Order of two Bloch levels at k = (1/2, 0, 0) in a monoclinic lattice with space group P2₁

A particle in the infinite continuum has H = −∇² + V, with

V = −0.2 C₁ − 0.3 C₂ − 0.3 C₃ + 0.3 C₄
C₁ = cos x
C₂ = cos z
C₃ = sin x cos y
C₄ = sin y sin z

The coordinates are the phases bᵢ·r of the cell's reciprocal basis, so ∇² = ∂x² + 0.5∂x∂z + 1.25∂y² + 1.5∂z², with energies in units of ħ²b₁²/2m. Reciprocal vectors G = (h, j, l) have integer entries, and |G|² = h² + 0.5hl + 1.25j² + 1.5l².

At Bloch vector k = (1/2, 0, 0), sector A is even under (x, y, z) → (−x, y + π, −z). Sector B is odd under (−x, y + π, −z). Bound their lowest levels, E_A and E_B, and Δ = E_B − E_A.

Bounds are rounded outwards (lower ones down, upper ones up), and each term in a sum's upper bound is rounded up. Percentages and bounds on Δ come from the printed numbers.

Term by term V ≥ −(0.2×1 + 0.3×1 + 0.3×1 + 0.3×1) = −1.1, and subdividing the cell proves V ≥ v = −0.664.

Sector A has symmetrized waves of kinetic energy 0.25, 1.5, 1.5, …, of which eight are needed.

function | kinetic energy t | mean square
f₁ = cos(x/2) | 0.25 | 1/2
f₂ = sin(x/2) cos y | 1.5 | 1/4
f₃ = cos(x/2 − z) | 1.5 | 1/2
f₄ = cos(x/2 + z) | 2 | 1/2
f₅ = cos(3x/2) | 2.25 | 1/2
f₆ = sin(x/2 − z) sin y | 2.75 | 1/4
f₇ = sin(x/2 + z) sin y | 3.25 | 1/4
f₈ = sin(3x/2) cos y | 3.5 | 1/4

C₁f₁ = (1/2) f₁ + (1/2) f₅
C₂f₁ = (1/2) f₃ + (1/2) f₄
C₃f₁ = (1/2) f₂ + (1/2) f₈
C₄f₁ = −(1/2) f₆ + (1/2) f₇
Vf₁ = −0.1 f₁ − 0.15 f₂ − 0.15 f₃ − 0.15 f₄ − 0.1 f₅ − 0.15 f₆ + 0.15 f₇ − 0.15 f₈

So f₁ has energy θ = 0.25 − 0.1 = 0.15, and squared couplings (after normalization) w₂ = 0.15²/2 = 0.01125, w₃ = 0.15² = 0.0225, w₄ = 0.15² = 0.0225, w₅ = 0.1² = 0.01, w₆ = 0.15²/2 = 0.01125, w₇ = 0.15²/2 = 0.01125 and w₈ = 0.15²/2 = 0.01125. Orthogonal to f₁, H ≥ t + v ≥ 1.5 − 0.664 = 0.836. By the Schur complement, any E below 0.836 with Σ w/(t + v − E) ≤ θ − E is a lower bound. At E = 0.067 the sum is 0.03375/0.769 + 0.0225/1.269 + 0.01/1.519 + 0.01125/2.019 + 0.01125/2.519 + 0.01125/2.769 ≤ 0.0439 + 0.0178 + 0.0066 + 0.0056 + 0.0045 + 0.0041 = 0.0825, and θ − E = 0.083, so E_A ≥ 0.067. Temple's inequality, with variance Σw = 0.1 and the second level at least 0.836, gives 0.15 − 0.1/0.686 ≥ 0.004. V averages 0 in f₃, so f₁ + u f₃ has energy (0.15 − 0.3 u + 1.5 u²)/(1 + u²), and u = 0.11 gives E_A ≤ 0.134.

Sector B starts at t = 0.25, 1.5, 1.5, …, of which eight are needed.

function | t | mean square
g₁ = sin(x/2) | 0.25 | 1/2
g₂ = cos(x/2) cos y | 1.5 | 1/4
g₃ = sin(x/2 − z) | 1.5 | 1/2
g₄ = sin(x/2 + z) | 2 | 1/2
g₅ = sin(3x/2) | 2.25 | 1/2
g₆ = cos(x/2 − z) sin y | 2.75 | 1/4
g₇ = cos(x/2 + z) sin y | 3.25 | 1/4
g₈ = cos(3x/2) cos y | 3.5 | 1/4

C₁g₁ = −(1/2) g₁ + (1/2) g₅
C₂g₁ = (1/2) g₃ + (1/2) g₄
C₃g₁ = (1/2) g₂ − (1/2) g₈
C₄g₁ = (1/2) g₆ − (1/2) g₇
Vg₁ = 0.1 g₁ − 0.15 g₂ − 0.15 g₃ − 0.15 g₄ − 0.1 g₅ + 0.15 g₆ − 0.15 g₇ + 0.15 g₈

Here θ = 0.25 + 0.1 = 0.35, and w₂ = 0.15²/2 = 0.01125, w₃ = 0.15² = 0.0225, w₄ = 0.15² = 0.0225, w₅ = 0.1² = 0.01, w₆ = 0.15²/2 = 0.01125, w₇ = 0.15²/2 = 0.01125 and w₈ = 0.15²/2 = 0.01125. E must stay below 1.5 − 0.664 = 0.836. At E = 0.24 the sum is 0.03375/0.596 + 0.0225/1.096 + 0.01/1.346 + 0.01125/1.846 + 0.01125/2.346 + 0.01125/2.596 ≤ 0.057 + 0.021 + 0.008 + 0.007 + 0.005 + 0.005 = 0.103, and θ − E = 0.11, so E_B ≥ 0.24. Temple's inequality, with variance Σw = 0.1, gives 0.35 − 0.1/0.486 ≥ 0.14. V averages 0 in g₃, so g₁ + u g₃ has energy (0.35 − 0.3 u + 1.5 u²)/(1 + u²), and u = 0.13 gives E_B ≤ 0.34.

So far 0.106 ≤ Δ ≤ 0.273, which already puts A lower. Now let P project on a sector's n functions of least kinetic energy, listed above or not. Ritz's upper bound ignores the rest. Schur's lower bound keeps the couplings to them, but lowers V to −0.664 among them. Aronszajn's lowers W = V + 0.664 ≥ 0 to WP(PWP)⁻¹PW, and also bounds the second level, which Temple's inequality needs.

sector | n | Ritz (upper) | Schur | Aronszajn | Temple | (upper − best lower)/splitting | time
A | 1 | 0.150 | 0.067 | 0.077 | 0.004 | 37% | 4 ms
A | 4 | 0.126 | 0.084 | 0.088 | 0.069 | 19% | 4 ms
A | 9 | 0.1042 | 0.0944 | 0.0948 | 0.0842 | 4.8% | 4 ms
A | 21 | 0.09644 | 0.09629 | 0.09629 | 0.09573 | 0.077% | 5 ms
A | 48 | 0.0963052 | 0.0963024 | 0.0963025 | 0.0962842 | 0.0014% | 9 ms
B | 1 | 0.350 | 0.249 | 0.259 | 0.144 | 47% | 4 ms
B | 4 | 0.321 | 0.278 | 0.281 | 0.248 | 20% | 3 ms
B | 9 | 0.2987 | 0.2900 | 0.2903 | 0.2766 | 4.3% | 4 ms
B | 21 | 0.29197 | 0.29180 | 0.29180 | 0.29090 | 0.087% | 5 ms
B | 48 | 0.2918226 | 0.2918199 | 0.2918199 | 0.2917947 | 0.0014% | 9 ms

Hence 0.1955147 ≤ Δ ≤ 0.1955201, and A is lower. Among all the levels at this k (uncertified), E_A is band 1 and E_B is band 2.

First-order perturbation theory gives Δ = 0.2. Second order gives 0.15 − 0.03375/1.25 − 0.0225/1.75 − 0.01/2 − 0.01125/2.5 − 0.01125/3 − 0.01125/3.25 ≈ 0.09343 for A, which is provably too low, by about 1.5% of |Δ|. For B it gives 0.35 − 0.03375/1.25 − 0.0225/1.75 − 0.01/2 − 0.01125/2.5 − 0.01125/3 − 0.01125/3.25 ≈ 0.29343, which is provably too high, by about 0.82% of |Δ|.

Against E_A ≈ 0.09630, at n = 9 the Ritz value, 0.10418, is 0.00788 too high and the Schur bound, 0.09442, is 0.00188 too low. The omitted part of the state has mean kinetic energy 3.4 and mean potential −0.05 (uncertified), where the bound assumes −0.664. Giving every omitted function the least of their kinetic energies, 3.25, makes the Schur bound 0.09367, which multiplies its error by 1.4. Using the floor −1.1 instead makes the Schur bound 0.09248, which multiplies its error by 2.0.